Testing ten moments of two boson modes

The a are boson annihilation operators. Does any state have these means?
  (a) ⟨a₁⟩ = 0, ⟨a₁²⟩ = 0.7, ⟨a₂²⟩ = 0.1, ⟨a₁a₂²⟩ = 0.3, ⟨a₁†a₁⟩ = 0.2, ⟨a₂†a₂⟩ = 1, ⟨a₂†²a₁⟩ = −0.3, ⟨a₂†a₁a₂⟩ = −0.7, ⟨a₂†a₁²a₂⟩ = 0, ⟨a₁†a₂†a₁a₂⟩ = 0.2
  (b) ⟨a₁⟩ = −0.2, ⟨a₁²⟩ = 0.4, ⟨a₂²⟩ = 0.6, ⟨a₁a₂²⟩ = 0.6, ⟨a₁†a₁⟩ = 1.5, ⟨a₂†a₂⟩ = 0.4, ⟨a₂†²a₁⟩ = 0.1, ⟨a₂†a₁a₂⟩ = −0.1, ⟨a₂†a₁²a₂⟩ = 0.3, ⟨a₁†a₂†a₁a₂⟩ = 0.5
  (c) ⟨a₁⟩ = 0.4, ⟨a₁²⟩ = −0.4, ⟨a₂²⟩ = −0.6, ⟨a₁a₂²⟩ = 0.2, ⟨a₁†a₁⟩ = 0.5, ⟨a₂†a₂⟩ = 0.4, ⟨a₂†²a₁⟩ = −0.1, ⟨a₂†a₁a₂⟩ = 0.1, ⟨a₂†a₁²a₂⟩ = 0.1, ⟨a₁†a₂†a₁a₂⟩ = 0.1
  (d) ⟨a₁⟩ = 0.5, ⟨a₁²⟩ = 0.1, ⟨a₂²⟩ = 0.1, ⟨a₁a₂²⟩ = 0.4, ⟨a₁†a₁⟩ = 0.8, ⟨a₂†a₂⟩ = 0.35, ⟨a₂†²a₁⟩ = −0.3, ⟨a₂†a₁a₂⟩ = −0.3, ⟨a₂†a₁²a₂⟩ = 0.7, ⟨a₁†a₂†a₁a₂⟩ = 0.05

(a) For A = x₁·a₂† + x₂·a₂ + x₃·a₁†a₂† + x₄·a₂†a₁ with real x, every state has ⟨A†A⟩ = xᵀMx ≥ 0. Here Mᵢⱼ is the real part of ⟨Oᵢ†Oⱼ⟩, for the operators O in A. The given means are real, so the adjoint of each operator has the same mean:
  M₁₁ = 1 + ⟨a₂†a₂⟩; M₁₂ = ⟨a₂²⟩; M₁₃ = ⟨a₁⟩ + ⟨a₂†a₁a₂⟩; M₁₄ = ⟨a₁⟩ + ⟨a₂†a₁a₂⟩
  M₂₂ = ⟨a₂†a₂⟩; M₂₃ = ⟨a₁a₂²⟩; M₂₄ = ⟨a₂†²a₁⟩
  M₃₃ = 1 + ⟨a₁†a₁⟩ + ⟨a₂†a₂⟩ + ⟨a₁†a₂†a₁a₂⟩; M₃₄ = ⟨a₁²⟩ + ⟨a₂†a₁²a₂⟩
  M₄₄ = ⟨a₁†a₁⟩ + ⟨a₁†a₂†a₁a₂⟩
With the given numbers, M = [[2, 0.1, −0.7, −0.7], [0.1, 1, 0.3, −0.3], [−0.7, 0.3, 2.4, 0.7], [−0.7, −0.3, 0.7, 0.4]]. No principal 2 × 2 minor is negative. Completing squares,
  10xᵀMx = (1/4)(−7x₁ − 3x₂ + 7x₃ + 4x₄)² + (1/124)(31x₁ − 17x₂ + 21x₃)² + (3/1736)(56x₂ + 115x₃)² − (821/56)x₃².

The squared forms are independent, so a negative coefficient makes xᵀMx negative for some x, and no state has these means. For example, A = a₂ + a₂† + 3a₂†a₁ − a₁†a₂† demands 2 + 4⟨a₁⟩ − 6⟨a₁²⟩ + 10⟨a₁†a₁⟩ + 2⟨a₂²⟩ + 3⟨a₂†a₂⟩ − 2⟨a₁a₂²⟩ + 4⟨a₂†a₁a₂⟩ + 6⟨a₂†²a₁⟩ − 6⟨a₂†a₁²a₂⟩ + 10⟨a₁†a₂†a₁a₂⟩ ≥ 0, but 2 − 6·0.7 + 10·0.2 + 2·0.1 + 3 − 2·0.3 + 4·(−0.7) + 6·(−0.3) + 10·0.2 = −0.2.

(b) With the given numbers, M = [[1.4, 0.6, −0.3, −0.3], [0.6, 0.4, 0.6, 0.1], [−0.3, 0.6, 3.4, 0.7], [−0.3, 0.1, 0.7, 2]]. Completing squares,
  10xᵀMx = (1/4)(6x₁ + 4x₂ + 6x₃ + x₄)² + (1/20)(10x₁ − 24x₃ − 9x₄)² + (1/1570)(−53x₃ + 157x₄)² − (1755/314)x₃².

No state has these means: A = −4a₂ + 2a₂† + a₁†a₂† demands 5 + 4⟨a₁⟩ + ⟨a₁†a₁⟩ − 16⟨a₂²⟩ + 21⟨a₂†a₂⟩ − 8⟨a₁a₂²⟩ + 4⟨a₂†a₁a₂⟩ + ⟨a₁†a₂†a₁a₂⟩ ≥ 0, but 5 + 4·(−0.2) + 1.5 − 16·0.6 + 21·0.4 − 8·0.6 + 4·(−0.1) + 0.5 = −0.2.

(c) With the given numbers, M = [[1.4, −0.6, 0.5, 0.5], [−0.6, 0.4, 0.2, −0.1], [0.5, 0.2, 2, −0.3], [0.5, −0.1, −0.3, 0.6]]. Completing squares,
  10xᵀMx = (1/4)(−6x₁ + 4x₂ + 2x₃ − x₄)² + (1/20)(10x₁ + 16x₃ + 7x₄)² + (3/110)(−27x₃ + 11x₄)² − (301/22)x₃².

No state has these means: A = 3a₂ + 2a₂† − 2a₂†a₁ − a₁†a₂† demands 5 − 12⟨a₁⟩ + 4⟨a₁²⟩ + 5⟨a₁†a₁⟩ + 12⟨a₂²⟩ + 14⟨a₂†a₂⟩ − 6⟨a₁a₂²⟩ − 12⟨a₂†a₁a₂⟩ − 12⟨a₂†²a₁⟩ + 4⟨a₂†a₁²a₂⟩ + 5⟨a₁†a₂†a₁a₂⟩ ≥ 0, but 5 − 12·0.4 + 4·(−0.4) + 5·0.5 + 12·(−0.6) + 14·0.4 − 6·0.2 − 12·0.1 − 12·(−0.1) + 4·0.1 + 5·0.1 = −0.8.

(d) With the given numbers, M = [[1.35, 0.1, 0.2, 0.2], [0.1, 0.35, 0.4, −0.3], [0.2, 0.4, 2.2, 0.8], [0.2, −0.3, 0.8, 0.85]]. Completing squares,
  20xᵀMx = (1/7)(2x₁ + 7x₂ + 8x₃ − 6x₄)² + (4/427)(3x₁ + 61x₃ + 40x₄)² + (1/98027)(1607x₁ + 280x₄)² − (6317/1607)x₄².

No state has these means: A = 2a₂ + 2a₂†a₁ − a₁†a₂† demands 1 − 4⟨a₁²⟩ + 5⟨a₁†a₁⟩ + 5⟨a₂†a₂⟩ − 4⟨a₁a₂²⟩ + 8⟨a₂†²a₁⟩ − 4⟨a₂†a₁²a₂⟩ + 5⟨a₁†a₂†a₁a₂⟩ ≥ 0, but 1 − 4·0.1 + 5·0.8 + 5·0.35 − 4·0.4 + 8·(−0.3) − 4·0.7 + 5·0.05 = −0.2.